A moment bootstrap for the Kondo–Hubbard model on a two-dimensional net with four-rings, 8-rings and three sites per cell at n = 1

Spin-½ electrons move on an infinite two-dimensional lattice with sites A, B and C in each cell. Each site i also has a localized spin ½, labelled i′. Each cell's bonds, with the far end's cell offset in brackets, are of three types:
  α: A–B
  β: B–C, B–C(1,1)
  γ: A–B(0,1), B–A(0,1)
Coordination numbers are 3 for A, 5 for B, and 2 for C.

  H = −Σ_bonds t T_ij + Σ_sites [(U/2) q_i² + J_K S_i·S_i′],

with T_ij = Σ_σ (c†_iσ c_jσ + h.c.), q_i = n_i − 1 and S_i the spin at i. Here t = 1, U = 4 and J_K = 1. There is n = 1 electron per site, and e is the ground-state energy per site. Which families of operators raise the lower bound on e most?

Bounds on e are rounded outwards (lower ones down, upper ones up). Gaps and percentages come from the rounded bounds.

For any operators O_a, the matrix ⟨O_a† O_b⟩ is positive semidefinite. The expectation values (moments) of a ground state averaged over the symmetries of H, particle–hole included, obey this. So the least energy of all symmetric moments that do, and that have the given density, is a lower bound, which a sum of squares certifies. Sites are named by position, so B10 is site B of cell (1,0). The equations of motion
  [c↑(A01), H] = −[c↑(B00) + c↑(B01) + c↑(B02)] + 4(n↓(A01) − ½) c↑(A01) + 0.5(S(A01′)·σ c(A01))↑,
  [c↑(B01), H] = −[c↑(A00) + c↑(A01) + c↑(C01) + c↑(A02) + c↑(C12)] + 4(n↓(B01) − ½) c↑(B01) + 0.5(S(B01′)·σ c(B01))↑,
  [c↑(C11), H] = −[c↑(B00) + c↑(B11)] + 4(n↓(C11) − ½) c↑(C11) + 0.5(S(C11′)·σ c(C11))↑
suggest which O to try, with σ the Pauli matrices.

Positive density matrices on single bonds, kept throughout, give e ≥ −2.5396. At that optimum the amplitudes g = ⟨c†_i↑ c_j↑⟩ around the unprimed orbital of site B have Σg² = 5 × 0.4635² ≈ 1.074, above Pauli's limit ⟨n↑⟩(1 − ⟨n↑⟩) = 0.500 × 0.500 ≈ 0.250. Operators are taken from windows: those of radius 0 to 2, counted in bonds, around the site B00 hold 1, 6 and 12 sites. Taking as O every c_i and c†_i in the largest window gives −1.8781. That optimum has Σg² = 5 × 0.2236² ≈ 0.250. The orbital is empty, spin up, spin down or doubly occupied with probabilities 0.050, 0.450, 0.450 and 0.050, for which Cauchy–Schwarz allows 0.450(√0.050 + √0.050)² ≈ 0.090, so no state has these moments. Adding b_iσ = (2n_i,−σ − 1)c_iσ and S_i′ c_i gives −1.2960. With windows of radius 0, 1 and 2 this bound is −2.5396, −1.4634 and −1.2960.

Upper bounds come from trial states. Uncorrelated sites, filled at random so as to minimize just the on-site terms, have energy −0.75. A Fermi sea among frozen local spins (hardly any net spin) gives e ≤ −0.8778. Separate strips holding 4/5 of the bonds, in matrix-product states of bond dimension 120, give e ≤ −1.0460. A gap is the distance from a lower bound to −1.0460, relative to the energy −0.75 + 1.0460 = 0.2960 gained over the uncorrelated sites.

Each round now tries every remaining family and keeps the best. One-site operators fill the window of radius 2, and the others that of radius 1, which has 5 bonds. Here a pair i, j is a bond; a triple i, j, k is any three connected sites. Adjoints and all spin components are included, and an index may be primed. A ground state also has ⟨[H, O]⟩ = 0, which is tried for number-conserving O of low degree whose equation needs no new moments. Each entry is the rise of the rounded lower bound, in percent of the distance 0.2500 from −1.2960 to the upper bound, and 0 stands for anything under 0.05.
family | new moments at first | round 1 | round 2 | round 3 | round 4 | round 5 | round 6
{n_i, n_i², S_i S_i′, S_i, c†_i c_j} | 273 | 0.5 | 0.2 | 0.2 | 0.2 | 0.5 | 0.3
{c_i c_i, c_i c_j} | 30 | 0.2 | 0 | 0 | 0 | 0.1 | 0
q_i c_j | 69 | 2.0 | 0.8 | 0.2 | 0.3 | 1.0 | kept
S_i c_j | 217 | 15.1 | kept | kept | kept | kept | kept
c†_i c_j c_j | 66 | 1.9 | 0.5 | 0.1 | 0 | 0.7 | 3.1
S_i S_j | 85 | 0 | 0.2 | 0.2 | 0.1 | 0.1 | 0
{c†_i b_j, b†_i b_j} | 38 | 0 | 0 | 0 | 0 | 0 | 0
S_i b_j | 217 | 10.0 | 3.7 | kept | kept | kept | kept
c†_i c_j c_k | 367 | 0 | 0.6 | 0.3 | 0.8 | kept | kept
⟨[H, O]⟩ = 0 | 0 | 0.1 | 2.6 | 1.7 | kept | kept | kept
Once S_i c_j is in, the gain from ⟨[H, O]⟩ = 0 grows from 0.1% to 2.6%. Once q_i c_j is in, the gain from c†_i c_j c_j grows from 0.7% to 3.1%. Most of what c†_i c_j c_j offered in round 1 is also supplied by S_i c_j.

In the ladder each row adds to those above it. The last columns are some uncertified means at one optimum. Sums and limits use their unrounded values.
added | moments | largest matrix | seconds for this solve alone | lower bound | gap | q_i² on A | q_i² on C | T_ij on α | T_ij on β | T_ij on γ | Σg² | its Cauchy–Schwarz limit
bonds only | 93 | 10 | <0.1 | −2.5396 | 505% | 0.340 | 0.340 | 1.854 | 1.854 | 1.854 | 1.074 | 0.225
c_i | 100 | 12 | <0.1 | −1.8781 | 281% | 0.100 | 0.100 | 0.894 | 0.894 | 0.894 | 0.250 | 0.090
{b_i, S_i′ c_i} | 165 | 36 | <0.1 | −1.2960 | 84% | 0.109 | 0.086 | 0.558 | 0.642 | 0.601 | 0.116 | 0.146
S_i c_j | 382 | 56 | 0.2 | −1.2583 | 72% | 0.120 | 0.088 | 0.583 | 0.659 | 0.630 | 0.125 | 0.179
S_i b_j | 592 | 76 | 0.4 | −1.2490 | 69% | 0.126 | 0.094 | 0.585 | 0.656 | 0.632 | 0.125 | 0.180
⟨[H, O]⟩ = 0 | 592 | 76 | 0.5 | −1.2447 | 67% | 0.120 | 0.087 | 0.555 | 0.625 | 0.620 | 0.116 | 0.168
c†_i c_j c_k | 1060 | 136 | 2 | −1.2427 | 66% | 0.122 | 0.090 | 0.558 | 0.631 | 0.622 | 0.118 | 0.174
q_i c_j | 1119 | 146 | 3 | −1.2401 | 66% | 0.121 | 0.090 | 0.556 | 0.629 | 0.617 | 0.116 | 0.176
c†_i c_j c_j | 1178 | 156 | 3 | −1.2323 | 63% | 0.125 | 0.099 | 0.549 | 0.626 | 0.613 | 0.115 | 0.174
all the others at once | 1897 | 156 | 5 | −1.2299 | 62% | 0.129 | 0.102 | 0.558 | 0.635 | 0.622 | 0.118 | 0.177
A spin with five neighbours has Σ_j S_i·S_j ≥ −1.75. In the row 'bonds only', the unprimed orbital of site B holds a spin with probability 0.660, which allows −1.155, yet the sum is −2.331. The later rows respect this to 0.01 on that orbital.

From the bound −1.2323 after round 6, leaving out c_i costs 0.1755; {b_i, S_i′ c_i} costs 0.1707; S_i c_j costs 0.0306; ⟨[H, O]⟩ = 0 costs 0.0139; q_i c_j costs 0.0086; c†_i c_j c_j costs 0.0078; c†_i c_j c_k costs 0.0048; S_i b_j costs 0.0021.

The gap 0.1839 of the best bound splits among the terms of H by the difference of their uncertified means:
term | coefficient per site | mean in the bound | in the best trial state | part of the gap
S_i·S_i′ on A | 1/3 | −0.5410 | −0.5910 | −0.0167
q_i² on A | 2/3 | 0.1295 | 0.1233 | −0.0041
S_i·S_i′ on B | 1/3 | −0.4023 | −0.5395 | −0.0457
q_i² on B | 2/3 | 0.2300 | 0.1577 | −0.0482
S_i·S_i′ on C | 1/3 | −0.5959 | −0.6880 | −0.0307
q_i² on C | 2/3 | 0.1020 | 0.0492 | −0.0352
T_ij on α bonds | −1/3 | 0.5579 | 0.4729 | 0.0283
T_ij on β bonds | −2/3 | 0.6355 | 0.2614 | 0.2494
T_ij on γ bonds | −2/3 | 0.6223 | 0.4921 | 0.0868

Result: −1.2299 ≤ e ≤ −1.0460, a gap of 62%. The best mean-field energy found, −0.8778, is too high by 0.1682 to 0.3521.